Rydberg blockade on a 22-site patch of the honeycomb lattice, at detuning Δ = −1

22 atoms sit on a triangular grid of spacing 1 (dots are empty):
   1   2   .   .   .
 3   .   4   5   .   .
   6   7   .   8   9
10   .  11  12   .  13
  14  15   .  16  17
18   .  19  20   .   .
  21  22   .   .   .
A radius of 2.3 blockades 87 pairs. No such pair may be doubly excited. In units of half the Rabi frequency, H = −Σ σˣᵢ − Δk on the allowed configurations, where k counts excited atoms and Δ = −1. Bound the lowest energy E₀.

Bounds, including those on Hψ/ψ, ⟨k⟩ and the cliques' levels, are rounded outwards (lower ones down, upper ones up). Widths come from the printed bounds.

Keeping the blockade only inside the cliques {1,2,3,4,6,7}, {5}, {8,9,12,13,16,17}, {10}, {11,20}, {14,15,18,19,21,22} enlarges the space, which can only lower the energy. Each clique is then a superatom whose drive grows as √size, with lowest level −(−1 + √(1 + 4×6))/2 = −2, −(−1 + √(1 + 4×2))/2 = −1 and −(−1 + √(1 + 4×1))/2 > −0.619, so E₀ ≥ −3×2 − 1 − 2×0.619 = −8.238.

Off-diagonal elements are ≤ 0, so E₀ ≥ min Hψ/ψ for any ψ > 0 (Barta). The N(k) configurations with k excitations leave at most F(k) atoms free to be excited. Take ψ = 0.4ᵏ. Then Hψ/ψ (last column) is lowest for an excited set that leaves the most free:
k | N | such a set | its free atoms | F | −k/0.4 + k − 0.4F ≥
0 | 1 | {} | {1…22} | 22 | −8.8
1 | 22 | {1} | {5,8…22} | 16 | −7.9
2 | 144 | {1,5} | {10,13…22} | 11 | −7.4
3 | 327 | {1,5,13} | {10,14,15,18…22} | 8 | −7.7
4 | 201 | {1,5,10,13} | {19,20,21,22} | 4 | −7.6
5 | 27 | {1,5,10,13,20} | {21} | 1 | −7.9
6 | 1 | {1,5,10,13,20,21} | {} | 0 | −9
So this ψ gives E₀ ≥ −9.00. From above, ψ = 0.3ᵏ weights the rows by N×0.09ᵏ, mostly k = 0 (22.7%), k = 1 (45.0%), k = 2 (26.5%) and k = 3 (5.4%). The unrounded weights give ⟨k⟩ ≥ 1.155, so E₀ ≤ −(−1 + 2/0.3)⟨k⟩ ≤ −6.54.

Now let ψ be any function of k. Barta gives E₀ ≥ −7.76 if every ratio r(k) = ψ(k+1)/ψ(k) has F(k)r(k) ≤ 7.76 + k − k/r(k−1). Rounding each down:
  r(0) = 7.76/22 → 0.3527
  r(1) = (7.76 + 1 − 1/0.3527)/16 → 0.3702
  r(2) = (7.76 + 2 − 2/0.3702)/11 → 0.3961
  r(3) = (7.76 + 3 − 3/0.3961)/8 → 0.3982
  r(4) = (7.76 + 4 − 4/0.3982)/4 → 0.4286
  r(5) = (7.76 + 5 − 5/0.4286)/1 → 1.0941
and finally 7.76 + 6 − 6/1.0941 ≈ 8.3 ≥ 0. This is a tridiagonal eigenproblem with squared off-diagonals (k+1)F(k) = 22, 32, 33, 32, 20, 6. Rayleigh's upper bound replaces F(k) by its mean (k+1)N(k+1)/N(k), giving 22, 2²×144/22 ≈ 26.2, 3²×327/144 ≈ 20.4, 4²×201/327 ≈ 9.83, 5²×27/201 ≈ 3.36, 6²×1/27 ≈ 1.33.

Or each excited atom brings its own factor:
atoms | neighbours | factor | true occupation ≈
1, 13, 21 | 1: {2,3,4,6,7} | 0.37 | 0.10
2, 3, 9, 17, 18, 22 | 2: {1,3…7} | 0.37 | 0.07
5, 10, 20 | 5: {2,4,7,8,9,11,12} | 0.54 | 0.09
4, 6, 8, 14, 16, 19 | 4: {1,2,3,5,6,7,8,11,12} | 0.28 | 0.04
7, 12, 15 | 7: {1…6,8,10,11,12,14,15} | 0.23 | 0.02
11 | 11: {4…8,10,12,14,15,16,19,20} | 0.28 | 0.03
Of the 723 configurations, none is worse than the first of these three:
  {4,14,16} excited, none free: 3 − 3/0.28 ≥ −7.715
  {3,5,14,16} excited, none free: 4 − 1/0.37 − 1/0.54 − 2/0.28 ≥ −7.698
  {1,5,14,16} excited, none free: 4 − 1/0.37 − 1/0.54 − 2/0.28 ≥ −7.698
So E₀ ≥ −7.715, against −9.00 with one factor.

Barta's and Rayleigh's bounds, each optimized separately, with parameters counted after symmetry and widths relative to the 6.6712 that driving provably gains:
  ψ(k), from the two tridiagonal eigenvalues (6 parameters): [−7.7538, −6.5714], 18%
  a factor per excited atom (6 parameters): [−7.6245, −6.6574], 14%
  × a function of k (11 parameters): [−6.9690, −6.6627], 4.6%
  × a factor per free atom (16 parameters): [−6.7076, −6.6710], 0.55%
  × pair factors at distance 2 in the blockade graph (32 parameters): [−6.6905, −6.6711], 0.29%
  eigenvector (all 723 configurations): [−6.6713, −6.6712]

Eigenvectors also give E₀ ≥ −6.3528 at Δ = −1.25 and −7.0149 at −0.75. By concavity in Δ, the ground state's ⟨k⟩ lies between 4(6.6712 − 6.3528) = 1.2736 and 4(7.0149 − 6.6712) = 1.3748.